30 free fermions in a polyomino of 15 squares

· · A B · ·
C D E F · ·
G H I J K L
M N · · · ·
O · · · · ·

A to O are unit squares. Spinless fermions fill the lowest 30 levels λₙ of the continuum −∇² in their union, which has hard walls. Bound each level and the total energy. Which level is sin πx sin πy?

Bounds are rounded outwards (lower ones down, upper ones up). Gaps and percentages come from the printed bounds.

With area 15, the Li–Yau bound on the sum is 2π×30²/15 ≥ 376.9. Cutting the region into rectangles, and freeing each side that isn't entirely wall, lowers every level. A rectangle's levels are π² times the sum of (half-waves/length)² along x and y:

piece | size | hard on | levels/π²
ABEFIJ | 2×3 | bottom, top | 0 + (1/3)² = 1/9; (1/2)² + (1/3)² = 13/36; 0 + (2/3)² = 4/9; (1/2)² + (2/3)² = 25/36; 0 + 1 = 1; 1 + (1/3)² = 10/9; (1/2)² + 1 = 5/4; 1 + (2/3)² = 13/9; 0 + (4/3)² = 16/9; 1 + 1 = 2; (1/2)² + (4/3)² = 73/36; (3/2)² + (1/3)² = 85/36; (3/2)² + (2/3)² = 97/36; 0 + (5/3)² = 25/9; 1 + (4/3)² = 25/9; too high: (1/2)² + (5/3)² = 109/36
CDGHMN | 2×3 | left, top | (1/4)² + (1/6)² = 13/144; (1/4)² + (1/2)² = 5/16; (3/4)² + (1/6)² = 85/144; (1/4)² + (5/6)² = 109/144; (3/4)² + (1/2)² = 13/16; (3/4)² + (5/6)² = 181/144; (1/4)² + (7/6)² = 205/144; (5/4)² + (1/6)² = 229/144; (5/4)² + (1/2)² = 29/16; (3/4)² + (7/6)² = 277/144; (5/4)² + (5/6)² = 325/144; (1/4)² + (3/2)² = 37/16; too high: (3/4)² + (3/2)² = 45/16
KL | 2×1 | right, bottom, top | (1/4)² + 1 = 17/16; (3/4)² + 1 = 25/16; (5/4)² + 1 = 41/16; too high: (1/4)² + 2² = 65/16
O | 1×1 | left, right, bottom | 1 + (1/2)² = 5/4; too high: 1 + (3/2)² = 13/4

Hard partitions raise every level:

piece | size | levels/π²
ABEFIJ, CDGHMN | 2×3 | (1/2)² + (1/3)² = 13/36; (1/2)² + (2/3)² = 25/36; 1 + (1/3)² = 10/9; (1/2)² + 1 = 5/4; 1 + (2/3)² = 13/9; 1 + 1 = 2; (1/2)² + (4/3)² = 73/36; (3/2)² + (1/3)² = 85/36; (3/2)² + (2/3)² = 97/36; 1 + (4/3)² = 25/9; (1/2)² + (5/3)² = 109/36; (3/2)² + 1 = 13/4; 1 + (5/3)² = 34/9; too high: (3/2)² + (4/3)² = 145/36
KL | 2×1 | (1/2)² + 1 = 5/4; 1 + 1 = 2; (3/2)² + 1 = 13/4; too high: (1/2)² + 2² = 17/4
O | 1×1 | 1 + 1 = 2; too high: 1 + 2² = 5

Crouzeix–Raviart levels μₙ on triangles of diameter at most h give 1/λₙ ≤ 1/μₙ + (0.1893h)² (Liu). This proves λ₃₂ ≥ 35.3, which lets the Lehmann–Goerisch method turn 31 piecewise polynomial Ritz functions into lower bounds. Level by level, there are four lower bounds and two upper ones:

n | ≥ cut | ≥ enclosing 6×5 box | ≥ Liu | ≥ Lehmann | ≤ Ritz | ≤ partitioned
1 | 0.89 | 0.66 | 2.24 | 2.25743 | 2.25745 | 3.57
2 | 1.09 | 1.49 | 3.40 | 3.41349 | 3.41350 | 3.57
3 | 3.08 | 1.85 | 5.71 | 5.73287 | 5.73288 | 6.86
4 | 3.56 | 2.67 | 6.34 | 6.37087 | 6.37088 | 6.86
5 | 4.38 | 2.86 | 7.42 | 7.46634 | 7.46636 | 10.97
6 | 5.82 | 3.82 | 9.44 | 9.51321 | 9.51324 | 10.97
7 | 6.85 | 4.04 | 10.53 | 10.60124 | 10.60127 | 12.34
8 | 7.47 | 4.64 | 11.29 | 11.35981 | 11.35983 | 12.34
9 | 8.01 | 4.78 | 11.67 | 11.73388 | 11.73389 | 12.34
10 | 9.86 | 5.96 | 12.58 | 12.65426 | 12.65428 | 14.26
11 | 10.48 | 6.02 | 13.00 | 13.08562 | 13.08564 | 14.26
12 | 10.96 | 6.59 | 14.15 | 14.24058 | 14.24060 | 19.74
13 | 12.33 | 7.24 | 15.59 | 15.70720 | 15.70723 | 19.74
14 | 12.33 | 7.41 | 16.91 | 17.02553 | 17.02556 | 19.74
15 | 12.40 | 7.93 | 17.97 | 18.12043 | 18.12046 | 19.74
16 | 14.05 | 8.43 | 19.04 | 19.23316 | 19.23321 | 20.02
17 | 14.25 | 8.78 | 19.60 | 19.73920 | 19.73921 | 20.02
18 | 15.42 | 10.14 | 19.71 | 19.88793 | 19.88797 | 23.31
19 | 15.69 | 10.26 | 22.01 | 22.23936 | 22.23946 | 23.31
20 | 17.54 | 10.40 | 22.36 | 22.60626 | 22.60635 | 26.60
21 | 17.88 | 10.70 | 23.31 | 23.57373 | 23.57387 | 26.60
22 | 18.98 | 10.96 | 25.11 | 25.36935 | 25.36959 | 27.42
23 | 19.73 | 11.44 | 25.68 | 25.96146 | 25.96169 | 27.42
24 | 20.01 | 12.33 | 27.14 | 27.44424 | 27.44465 | 29.89
25 | 22.27 | 13.17 | 27.85 | 28.21536 | 28.21585 | 29.89
26 | 22.82 | 13.42 | 28.34 | 28.67840 | 28.67903 | 32.08
27 | 23.30 | 13.82 | 28.98 | 29.37721 | 29.37763 | 32.08
28 | 25.29 | 14.25 | 30.73 | 31.12273 | 31.12418 | 32.08
29 | 26.59 | 14.48 | 31.53 | 31.96949 | 31.97157 | 37.29
30 | 27.41 | 15.01 | 31.83 | 32.25629 | 32.25878 | 37.29

Below, bracketing sums the cut and partitioned columns, and the finer Liu row and the last row sum theirs. The other rows are separate runs. Rows with a polynomial degree use Lehmann–Goerisch and Ritz, on meshes that are plain or graded towards the re-entrant corners. Liu's totals are compared with the last upper bound.

method | size | total ≥ | total ≤ | gap/upper | time
bracketing | 4 and 4 pieces | 410 | 613 | 33% | –
Liu, h = 0.35 | 676 edges | 475.4 | – | 13% | 90 ms
Liu, h = 0.088 | 11344 edges | 541.4 | – | 1.0% | 2.0 s
degree 2 | 197 functions | no bound, as Ritz value 31 is 37.85 | 573.9 | – | 20 ms
degree 3 | 475 functions | 526 | 549 | 4.2% | 50 ms
degree 3, graded | 883 functions | 533 | 549 | 2.9% | 90 ms
degree 5, graded | 3711 functions | 546.9569 | 546.9662 | 0.0017% | 0.4 s

The function sin πx sin πy vanishes on every grid line, so 2π² = 19.739… is an exact level. Only the enclosure of λ₁₇ contains it, so it is that level, and simple. It has 15 nodal domains, where Courant's theorem allows 17.